Glauber dynamics of the Blume–Capel model on the square–octagon lattice

Every site of the square–octagon lattice (each site has 2 square bonds and 1 linking bond) has a spin +, 0 or −. A configuration's weight has a factor 5/4 per square bond that is ++ or −− (its inverse if +−) and 3/5 per linking bond that is ++ or −− (its inverse if +−). At rate 1 each site is redrawn given the rest. Bound the generator's least nonzero decay rate Δ, for all large periodic systems whose sides are multiples of 6 cells.

All bounds and ranges are rounded outwards (lower limits down, upper ones up). The percentage width comes from the printed bounds.

Dobrushin's bound. A one-site difference between two coupled copies heals at rate 1. It spreads to a neighbour no faster than its influence, the total variation by which it changes that neighbour's law. So Δ ≥ 1 − Σ influence. Throughout, outside neighbours are treated as independent, even if shared or adjacent, which only adds cases. A site's law, as one neighbour (the partner) changes, with one row for each value of its odds, up to symmetry:
other neighbours | odds +:0:− without the partner | odds if the partner is +, 0, − | influence (decimals rounded up)
square bond:
square 0, linking 0 | 1:1:1 | 25:20:16, 1:1:1, 16:20:25 | 9/61
square 0, linking + | 9:15:25 | 9:12:16, 9:15:25, 144:300:625 | 0.1523
square +, linking − | 625:300:144 | 15625:6000:2304, 625:300:144, 25:15:9 | 0.1428
square +, linking 0 | 25:20:16 | 625:400:256, 25:20:16, 1:1:1 | 66/427
square +, linking + | 9:12:16 | 225:240:256, 9:12:16, 9:15:25 | 783/5047
linking bond:
square +− | 1:1:1 | 9:15:25, 1:1:1, 25:15:9 | 16/49
square +0 | 25:20:16 | 9:12:16, 25:20:16, 625:300:144 | 0.3415
square ++ | 625:400:256 | 225:240:256, 625:400:256, 15625:6000:2304 | 0.3410
With the largest influences rounded up, 1 − (2·0.1552 + 1·0.3415) gives Δ ≥ 0.3481.

Pairs. Minus the generator is a sum H of projectors hₓ = 1 − (conditional average over site x), which commute unless adjacent, so H² ≥ H + Σ{h,h′} over bonds. Also {h,h′} ≥ −c(h + h′), with c the two sites' maximal correlation given the rest. The largest distinct values:
bond | their odds without each other | joint weights | c²
square | 9:12:16, 1:1:1 | [[225,180,144], [240,240,240], [256,320,400]] | 0.0209
square | 25:20:16, 1:1:1 | [[625,500,400], [400,400,400], [256,320,400]] | 0.0212
square | 25:20:16, 16:20:25 | [[625,625,625], [400,500,625], [256,400,625]] | 0.0208
square | 1:1:1, 1:1:1 | [[25,20,16], [20,20,20], [16,20,25]] | 81/3721
linking | 25:20:16, 25:20:16 | [[5625,7500,10000], [7500,6000,4800], [10000,4800,2304]] | 0.103
linking | 25:20:16, 1:1:1 | [[225,375,625], [300,300,300], [400,240,144]] | 0.104
linking | 25:20:16, 16:20:25 | [[144,300,625], [192,240,300], [256,192,144]] | 0.101
linking | 1:1:1, 1:1:1 | [[9,15,25], [15,15,15], [25,15,9]] | 256/2401
So c ≤ 9/61 on square bonds and 16/49 on linking bonds. Then 1 − (2·9/61 + 1·16/49) gives Δ ≥ 0.378.

Clusters. A semidefinite program shares the products in H² among the bonds and the connected sets of k sites, so that each set's Σb{h,h′} + Σah is ≥ 0 for every boundary. Then Δ ≥ 1 − Σa, summed over the sets that contain a site.
k | shapes | boundary cases | Δ ≥ (each a constant) | Δ ≥ (each a depends on the neighbours) | unknowns in the latter | seconds
2 | 2 | 60 | 0.378 | 0.407 | 42 | 0.08
3 | 2 | 330 | 0.392 | 0.4120 | 161 | 7
Without the positive products of non-neighbours, k = 3 gives 0.411.

Upper bound. Δ ≤ ⟨H²⟩/⟨H⟩ for any test function. Take Σεₓuₓ, with u = 1, 0, −1 on +, 0, − and ε changing sign across linking bonds only. With dₓ = hₓuₓ, the ratio is 1 + 2Σ_bonds Re(ε*ε′)⟨dd′⟩/Σ_sites |ε|²⟨d²⟩. Each average lies between its extremes over all boundary conditions of a surrounding patch:
patch | ⟨d²⟩ | ⟨dd′⟩ square | ⟨dd′⟩ linking | Δ ≤
6 sites (0.01 s) | 0.579 to 0.599 | −0.0804 to −0.0761 | 0.18 to 0.191 | 0.446
10 sites (0.04 s) | 0.588 to 0.594 | −0.0792 to −0.0781 | 0.184 to 0.189 | 0.428
12 sites (0.2 s) | 0.589 to 0.593 | −0.0791 to −0.0784 | 0.1863 to 0.1873 | 0.4215
Per cell, the last is 1 + (−8·0.0784 − 4·0.1863)/(4·0.593). So 0.4120 ≤ Δ ≤ 0.4215, a width of 2.3% of the upper bound.